Order of two Bloch levels at Γ in a face-centred cubic lattice with space group Fd3̄m

A particle in the infinite continuum has H = −∇² + V, with

V = C₁ − 0.3 C₂
C₁ = sin(x + y) sin z + cos(x − y) cos z
C₂ = cos(2x + 2y) − cos(2x − 2y) + cyclic

Lengths are in units of a/2π and energies of (2πħ/a)²/2m, for a cube of side a. Reciprocal vectors G = (h, j, l) have integer entries that are all even or all odd, and |G|² = h² + j² + l².

At Bloch vector k = (0, 0, 0), sector A is even under (x, y, z) → (x + π/2, y + π/2, −z) and (x, z, y), and odd under (−x, y + π/2, z + π/2). Sector B is even under (y, x, z) and (x + π/2, y + π/2, −z), and odd under (x + π/2, −y, z + π/2). Bound their lowest levels, E_A and E_B, and Δ = E_B − E_A. “+ cyclic” adds the two images, under x → y → z → x, of all the terms before it in its sum.

Bounds are rounded outwards (lower ones down, upper ones up), and each term in a sum's upper bound is rounded up. Percentages and bounds on Δ come from the printed numbers.

Term by term V ≥ −(1×2 + 0.3×6) = −3.8, and subdividing the cell proves V ≥ v = −1.02.

Sector A has symmetrized waves of kinetic energy 3, 8, 11, …, of which six are needed.

function | kinetic energy t | mean square
f₁ = cos(x + y) sin z − sin(x − y) cos z | 3 | 1/2
f₂ = cos 2x sin 2y + cos 2x sin 2z | 8 | 1/2
f₃ = sin(3x + y) cos z + cos(3x − y) sin z | 11 | 1/2
f₄ = sin 2x cos 2y cos 2z | 12 | 1/8
f₅ = cos(3x + 3y) sin z + sin(3x − 3y) cos z + sin(3x + y) cos 3z − cos(3x − y) sin 3z | 19 | 1
f₆ = sin(x + 3y) cos 3z + cos(x − 3y) sin 3z | 19 | 1/2

C₁f₁ = (1/2) f₂ − (1/2) f₄
C₂f₁ = (1/2) f₁ − f₃ + (1/2) f₅ + (1/2) f₆
Vf₁ = −0.15 f₁ + 0.5 f₂ + 0.3 f₃ − 0.5 f₄ − 0.15 f₅ − 0.15 f₆

So f₁ has energy θ = 3 − 0.15 = 2.85, and squared couplings (after normalization) w₂ = 0.5² = 0.25, w₃ = 0.3² = 0.09, w₄ = 0.5²/4 = 0.0625, w₅ = 0.15²×2 = 0.045 and w₆ = 0.15² = 0.0225. W = V − v is nonnegative with mean 0.87 in f₁, so Cauchy–Schwarz gives W ≥ |Wf₁⟩⟨Wf₁|/⟨f₁, Wf₁⟩ (Aronszajn). This rank-one term lifts the lowest level of −∇² + v from 1.98 to at least E, for any E between that and the next level, 6.98, at which Σ w/(t + v − E) ≤ 0.87²/(E − 1.98) − 0.87. At E = 2.773 the left side is 0.25/4.207 + 0.09/7.207 + 0.0625/8.207 + 0.0675/15.207 ≤ 0.0595 + 0.0125 + 0.0077 + 0.0045 = 0.0842 and the right is at least 0.0844, so E_A ≥ 2.773. V averages 0.3 in f₂, so f₁ + u f₂ has energy (2.85 + u + 8.3 u²)/(1 + u²), and u = −0.091 gives E_A ≤ 2.805.

Sector B starts at t = 3, 4, 8, …, of which seven are needed.

function | t | mean square
g₁ = sin(x + y) sin z − cos(x − y) cos z | 3 | 1/2
g₂ = cos 2z | 4 | 1/2
g₃ = cos 2x cos 2y | 8 | 1/4
g₄ = sin(x + y) sin 3z + cos(x − y) cos 3z | 11 | 1/2
g₅ = sin 2x sin 2y cos 2z | 12 | 1/8
g₆ = sin(3x + 3y) sin z + cos(3x − 3y) cos z | 19 | 1/2
g₇ = cos(3x + y) cos 3z − sin(3x − y) sin 3z + cos(x + 3y) cos 3z + sin(x − 3y) sin 3z | 19 | 1

C₁g₁ = −(1/2) g₂ − (1/2) g₃ − (1/2) g₅
C₂g₁ = (1/2) g₁ + g₄ + (1/2) g₆ − (1/2) g₇
Vg₁ = −0.15 g₁ − 0.5 g₂ − 0.5 g₃ − 0.3 g₄ − 0.5 g₅ − 0.15 g₆ + 0.15 g₇

Here θ = 3 − 0.15 = 2.85, and w₂ = 0.5² = 0.25, w₃ = 0.5²/2 = 0.125, w₄ = 0.3² = 0.09, w₅ = 0.5²/4 = 0.0625, w₆ = 0.15² = 0.0225 and w₇ = 0.15²×2 = 0.045. Now W has mean 0.87, and E = 2.5 lies between 1.98 and 2.98. The sum is 0.25/0.48 + 0.125/4.48 + 0.09/7.48 + 0.0625/8.48 + 0.0675/15.48 ≤ 0.521 + 0.028 + 0.013 + 0.008 + 0.005 = 0.575, against 0.87²/0.52 − 0.87 ≥ 0.585, so E_B ≥ 2.5. V averages 0 in g₂, so g₁ + u g₂ has energy (2.85 − u + 4 u²)/(1 + u²), and u = 0.37 gives E_B ≤ 2.67.

So far −0.305 ≤ Δ ≤ −0.103, which already puts B lower. Now let P project on a sector's n functions of least kinetic energy, listed above or not. Ritz's upper bound ignores the rest. Schur's lower bound keeps the couplings to them, but lowers V to −1.02 among them. Aronszajn's lowers W = V + 1.02 ≥ 0 to WP(PWP)⁻¹PW, and also bounds the second level, which Temple's inequality needs.

sector | n | Ritz (upper) | Schur | Aronszajn | Temple | (upper − best lower)/splitting | time
A | 1 | 2.850 | 2.766 | 2.773 | 2.744 | 51% | 25 ms
A | 4 | 2.797 | 2.784 | 2.785 | 2.774 | 7.9% | 22 ms
A | 9 | 2.78653 | 2.78641 | 2.78641 | 2.78607 | 0.079% | 16 ms
A | 20 | 2.78642314 | 2.78642267 | 2.78642268 | 2.78641977 | 0.00030% | 26 ms
B | 1 | 2.85 | 2.38 | 2.50 | 1.98 | 232% | 10 ms
B | 3 | 2.6426 | 2.6344 | 2.6346 | 2.5779 | 5.3% | 15 ms
B | 8 | 2.63622 | 2.63535 | 2.63537 | 2.62660 | 0.56% | 16 ms
B | 19 | 2.6354212 | 2.6354195 | 2.6354195 | 2.6353814 | 0.0011% | 32 ms

Hence −0.15100364 ≤ Δ ≤ −0.15100148, and B is lower. Among all the levels at this k (uncertified), E_A is shared by bands 5 to 7 and E_B is shared by bands 2 to 4.

First-order perturbation theory gives Δ = 0, missing the splitting. Second order gives 2.85 − 0.25/5 − 0.09/8 − 0.0625/9 − 0.0675/16 ≈ 2.777587 for A, which is provably too low, by about 5.9% of |Δ|. For B it gives 2.85 − 0.25/1 − 0.125/5 − 0.09/8 − 0.0625/9 − 0.0675/16 ≈ 2.552587, which is provably too low, by about 55% of |Δ|.

Against E_B ≈ 2.6354196 (from a more precise calculation), at n = 8 the Ritz value, 2.6362142, is 0.0007946 too high and the Schur bound, 2.6353527, is 0.0000669 too low. The omitted part of the state has mean kinetic energy 20.2 and mean potential 0.3 (uncertified), where the bound assumes −1.02. Giving every omitted function the least of their kinetic energies, 20, makes the Schur bound 2.6353381, which multiplies its error by 1.2. Using the floor −3.8 instead makes the Schur bound 2.6351773, which multiplies its error by 3.6.